Delsarte–Yudin bounds for 28 axes on ℝP² with the Riesz repulsion 1/r⁵

N = 28 undirected axes in ℝ³ act as classical particles. Two at an angle θ have the distance r = sin θ. The energy E sums 1/r⁵ over all 378 pairs, and E₀ is its minimum.

Bounds are rounded outwards (lower ones down, upper ones up). Gaps come from the printed bounds.

With t = cos²θ, a pair has f(t) = 1/(1 − t)^(5/2). The zonal polynomials of ℝP² are P₁ = (3t − 1)/2, P₂ = (35t² − 30t + 3)/8, P₃ = (231t³ − 315t² + 105t − 5)/16, P₄ = (6435t⁴ − 12012t³ + 6930t² − 1260t + 35)/128, P₅ = (46189t⁵ − 109395t⁴ + 90090t³ − 30030t² + 3465t − 63)/256, … By the addition theorem, each structure factor S_k = 1 + (1/14) Σ_pairs P_k(t) is a sum of squares. For h = Σ c_k P_k,
E = 392 c₀ − 14 h(1) + Σ_pairs (f − h) + 14 Σ_(k≥1) c_k S_k,
so E₀ ≥ 392 c₀ − 14 h(1) if h ≤ f and c₁, c₂, … ≥ 0.

Where should h touch f? The uniform moments are ⟨t^j⟩ = 1/3, 1/5, 1/7, 1/9, 1/11, 1/13, … If S₁ to S_m vanished, a particle's 27 partners would have Σ t^j = 28⟨t^j⟩ − 1 = 25/3, 23/5, 3, 19/9, 17/11, 15/13, … up to j = m. Rule m, the Gauss or Radau quadrature for these sums, puts w partners at each root t of a polynomial. As f's derivatives are nonnegative, its Hermite interpolant there is an h ≤ f. Each has c_k ≥ 0, and proves E₀ ≥ 14 Σ w f. The last column is the rule's own 1 + Σ w P_(m+1)(t), which no real configuration can make negative. All entries are calculated from the unrounded t and w.
m | polynomial | t (w) | f(t) | lower bound | S_(m+1)
1 | 81t − 25 | 0.309 (27) | 2.516 | 951 | −8.9
2 | t(125t − 69) | 0 (11.9), 0.552 (15.1) | 1.000, 7.444 | 1739 | −6.7
3 | 385t² − 300t + 27 | 0.104 (17.32), 0.675 (9.68) | 1.315, 16.66 | 2575 | −4.8
4 | t(81t² − 80t + 15) | 0 (7.4), 0.252 (12.58), 0.736 (7.02) | 1.000, 2.064, 27.94 | 3213 | −2.9
5 | 429t³ − 495t² + 135t − 5 | 0.044 (11.55), 0.350 (9.55), 0.760 (5.9) | 1.118, 2.937, 35.41 | 3498 | 0
The rule for m = 6 is the same. Rule 5 has S₇ = 7.3, S₈ = −1.9, S₉ = 0.12, S₁₀ = 0.51, S₁₁ = 0.76.

For an explicit h of degree 4, round the nodes to 0, 0.25, 0.25, 0.75, 0.75 (doubled where h is tangent). Calculated unrounded and shown to 3 decimals, f's divided differences are
order 0: 1, 2.053, 2.053, 32, 32
order 1: 4.211, 6.843, 59.894, 320
order 2: 10.526, 106.103, 520.211
order 3: 127.437, 828.215
order 4: 934.372
h = 1 + 4.211t + 10.526t(t − 0.25) + 127.437t(t − 0.25)² + 934.372t(t − 0.25)²(t − 0.75)
= 1 − 34.254t + 355.595t² − 1040.528t³ + 934.372t⁴
= 15.873 + 62.396 P₁ + 70.594 P₂ + 48.736 P₃ + 18.586 P₄.
Here f − h = t(t − 0.25)²(t − 0.75)² f⁽⁵⁾(ξ)/120 ≥ 0, h(1) = 216.185 and E₀ ≥ 3195.

Rule 5 violates S₈ ≥ 0. Linear programs go further, with h ≤ f proved in interval arithmetic.
degree | k > 5 held at S_k ≈ 0 | nearest shells t (w) with w ≥ 0.01, uncertified | lower bound | next S_k ≤ −0.002 (k ≤ 20) | seconds
8 | 8 | 0.062 (9.72), 0.359 (9.17), 0.761 (5.84) | 3511 | S₉ = −1.9 | 0.07
9 | 8, 9 | 0.164 (3.57), 0.377 (8.08), 0.763 (5.75) | 3527 | S₁₀ = −1.4 | 0.07
10 | 8, 9, 10 | 0.27 (4.63), 0.409 (5.56), 0.764 (5.67) | 3538 | S₁₁ = −0.27 | 0.06
11 | 8, 9, 10, 11 | 0.286 (5.07), 0.417 (4.91), 0.764 (5.66) | 3539 | S₁₆ = −0.85 | 0.08
20 | 8, 9, 10, 11, 16, 17, 20 | 0.292 (5.05), 0.419 (4.71), 0.764 (5.66) | 3539 | – | 0.1

The best of 1000 numerical descents has, numerically, the point group C2h, 16 kinds of site and the Delaunay coordinations 5 (×8), 6 (×18), 7 (×2), with t from 2×10⁻⁵ to 0.800. Its verified energy gives 3539 ≤ E₀ ≤ 3649. Relative to the upper bound, the gap is 74% at degree 1, 52% at 2, 29% at 3, 12% at 4, 4.1% at 5, 3.8% at 8, 3.3% at 9, 3.0% at 10, 3.0% at 11 and 3.0% at 20.

Of the remaining gap of 110, Σ (f − h) supplies 50.5% (all shares are uncertified, and from unrounded values). Here the trial's pairs are assigned to the relaxed optimum's nearest shell in t:
r | partners, relaxed | partners, trial | share of gap
0.486 | 5.66 | 5.79 | 47.5%
0.762 | 4.71 | 4.57 | 2.9%
0.841 | 5.05 | 4.29 | 0.1%
0.916 | 0.49 | 2.21 | under 0.1%
0.971 | 7.59 | 5.43 | under 0.1%
0.992 | 2.72 | 3.14 | under 0.1%
1.000 | 0.79 | 1.57 | under 0.1%
The S_k supply 49.5%, with 6.0% from those that the next table leaves out. Forbidding P_k at degree 20 adds the last column to the relative gap. A 0 means zero within the solvers' tolerance.
k | c_k | relaxed S_k | trial S_k | share of gap | loss
1 | 74.3 | 0 | 0.0046 | 4.4% | 85%
2 | 84.9 | 0 | 0.0020 | 2.2% | 66%
3 | 63.8 | 0 | 0.0048 | 3.9% | 43%
4 | 33.0 | 0 | 0.012 | 5.1% | 22%
5 | 9.73 | 0 | 0.045 | 5.6% | 8.2%
6 | 0 | 0.65 | 1.1 | 0% | 0
7 | 0 | 5.3 | 4.2 | 0% | 0
8 | 2.35 | 0 | 0.45 | 13.7% | 0.54%
9 | 2.77 | 0 | 0.24 | 8.6% | 0.41%

No slack term can exceed the gap, so a ground state has every r ≥ 0.33 (by interval bounds on the last f − h; the trial's least is 0.447) and S₁ ≤ 110/(14c₁) ≤ 0.11.